The monomer–dimer gas on the floret pentagonal lattice with two types of bond

The infinite floret pentagonal lattice has sites A to I in each cell (r₁,r₂). With a bare letter meaning cell 0, the bonds of type 1 are the translates of A–B, A–D, A–I(0,−1), B–E, C–D, C–F(−1,0), E–F, F–G and G–I; those of type 2 are the translates of B–H(1,−1), C–H(0,−1), D–H, E–H, G–H(1,0) and H–I. Dimers cover bonds, no two sharing a site, with activity 2z on type 1 and z on type 2, where z = 1/2. Bound the pressure p = lim (ln Z)/N per site.

Bounds are rounded outwards (lower ones down, upper ones up). Gaps and percentages come from the printed numbers.

By Heilmann–Lieb the matching polynomial's roots are real, with squares x ≤ 4×5 = 20, as a path continues along bonds of total weight at most 5. So p is the mean of g(x) = ½ ln(1 + (1/2)x), whose derivatives alternate in sign. By Godsil, ⟨xᵏ⟩ counts closed walks of length 2k on the tree of self-avoiding paths, each outward step weighted by its activity over z.

From A or F, the paths of 1, 2, … steps weigh 6, 18, 66, 276, 900, and the closed walks of 2, 4, … steps 6, 6² + 3×2×3 = 54, 6³ + 2×6×18 + 3×2×3² + 66 = 552, then 6096 and 71016.
From B, C, D, E, G or I, the paths of 1, 2, … steps weigh 5, 19, 70, 246, 886, and the closed walks of 2, 4, … steps 5, 5² + 2×4 + 2×3 + 5 = 44, 5³ + 2×5×19 + 2×4² + 2×3² + 5² + 70 = 460, then 5228 and 62464.
From H, the paths of 1, 2, … steps weigh 6, 24, 84, 300, 960, and the closed walks of 2, 4, … steps 6, 6² + 6×4 = 60, 6³ + 2×6×24 + 6×4² + 84 = 684, then 8280 and 103632.
With six rings of 5 bonds per cell, of total weight 48, the mean first departs from that on the tree of all non-reversing paths at k = 5: 68992 − 10×48/9 = 206816/3.

For k = 0, 1, …, the moments mₖ = ⟨xᵏ⟩ begin 1, 16/3, 48, 1516/3, 5760, 206816/3, 2558344/3, 32404192/3. The means of (20 − x)xᵏ begin 44/3, 176/3, 1364/3, 13040/3, 138784/3, 525992.

A Gauss, Radau or Lobatto rule replaces the spectrum by a few weighted nodes with the same moments up to order K, fixing none, one or both ends of x's range as nodes. The others are the roots of a polynomial that is orthogonal under the weight which vanishes at those ends. The rule integrates a Hermite interpolant of g, whose remainder has one sign, so rules with a node at 0 give lower bounds and the others upper bounds.
K = 1: Lobatto gives (11/15) g(0) + (4/15) g(20), so p ≥ 0.319.
   Gauss gives g(16/3), so p ≤ 0.650.
K = 2: Radau gives (11/27) g(0) + (16/27) g(9), so p ≥ 0.505.
   Radau gives (11/12) g(4) + (1/12) g(20) ≈ 0.504 + 0.100, so p ≤ 0.604.
K = 3: Lobatto gives (11/31) g(0) + 0.6180 g(31/4) + (4/147) g(20) ≈ 0 + 0.489 + 0.033, so p ≥ 0.522.
   Gauss, from the roots of 4x² − 51x + 80, gives 0.6146 g((51 − √1321)/8) + 0.38536 g((51 + √1321)/8) ≈ 0.1998 + 0.3594, so p ≤ 0.560.
K = 4: Radau, from the roots of 220x² − 3636x + 11879, gives 0.2565 g(0) + 0.47896 g(4.4831) + 0.26453 g(12.044) ≈ 0 + 0.2816 + 0.2578, so p ≥ 0.539.
   Radau, from the roots of 55x² − 632x + 823, gives 0.5592 g(1.497) + 0.4317 g(9.994) + 0.009067 g(20) ≈ 0.156 + 0.387 + 0.011, so p ≤ 0.554.
K = 5: Lobatto, from the roots of 27159x² − 414964x + 1203736, gives 0.2350 g(0) + 0.45406 g(3.8924) + 0.30790 g(11.387) + 0.002999 g(20) ≈ 0 + 0.24531 + 0.29268 + 0.00360, so p ≥ 0.5415.
   Gauss, from the roots of 9141x³ − 184976x² + 925800x − 678004, gives 0.4268 g(0.8805) + 0.3827 g(6.608) + 0.1905 g(12.75) ≈ 0.0779 + 0.2793 + 0.1903, so p ≤ 0.5475.
K = 6: Radau, from the roots of 169501x³ − 4030456x² + 27090976x − 44994158, gives 0.1848 g(0) + 0.35865 g(2.4812) + 0.31080 g(8.1174) + 0.145722 g(13.1798) ≈ 0 + 0.14467 + 0.25192 + 0.14768, so p ≥ 0.5442.
   Radau, from the roots of 4243899x³ − 80925174x² + 372898504x − 240650962, gives 0.39948 g(0.76829) + 0.375787 g(6.001) + 0.223788 g(12.299) + 0.000945206 g(20) ≈ 0.06493 + 0.26050 + 0.22010 + 0.00113, so p ≤ 0.5467.

Gaps are relative to the last row's midpoint, p ≈ 0.545, and some odd K are skipped.
K | p ≥ | p ≤ | gap/p
6 | 0.5442 | 0.5467 | 0.46%
7 | 0.5445 | 0.5457 | 0.22%
8 | 0.54502 | 0.54547 | 0.083%
10 | 0.545165 | 0.545250 | 0.016%
12 | 0.545192 | 0.545209 | 0.0031%
14 | 0.5451974 | 0.5452008 | 0.00062%
These rules and 14 exact moments took 0.4 s. The Mayer series begins 4/3 − 3 + 379/36 − 45 ≈ −36.14, with growing terms. Over a range of z, K = 8 gives:
z | p ≥ | p ≤
1/8 | 0.228239 | 0.228241
1/4 | 0.365080 | 0.365117
1/2 | 0.54502 | 0.54547
1 | 0.7634 | 0.7663
2 | 1.011 | 1.023
5 | 1.370 | 1.407

The covered share of the sites is ρ = ⟨zx/(1 + zx)⟩. Its derivatives in x alternate too, and the rules without the top node are Padé approximants. These are the first few.
ρ ≤ 16z/(3 + 16z) ≤ 0.7273
ρ ≥ 16z/(3 + 27z) ≥ 0.4848
ρ ≤ (64z + 240z²)/(12 + 153z + 240z²) ≤ 0.6196
ρ ≥ (3520z + 26496z²)/(660 + 10908z + 35637z²) ≥ 0.5580
ρ ≤ (146256z + 1643312z² + 2034012z³)/(27423 + 554928z + 2777400z² + 2034012z³) ≤ 0.5890
K = 14 gives 0.579170 ≤ ρ ≤ 0.579206. The Bethe approximation, which ignores rings, gives p ≈ 0.54538, and that lies 0.033% of p above the upper bound.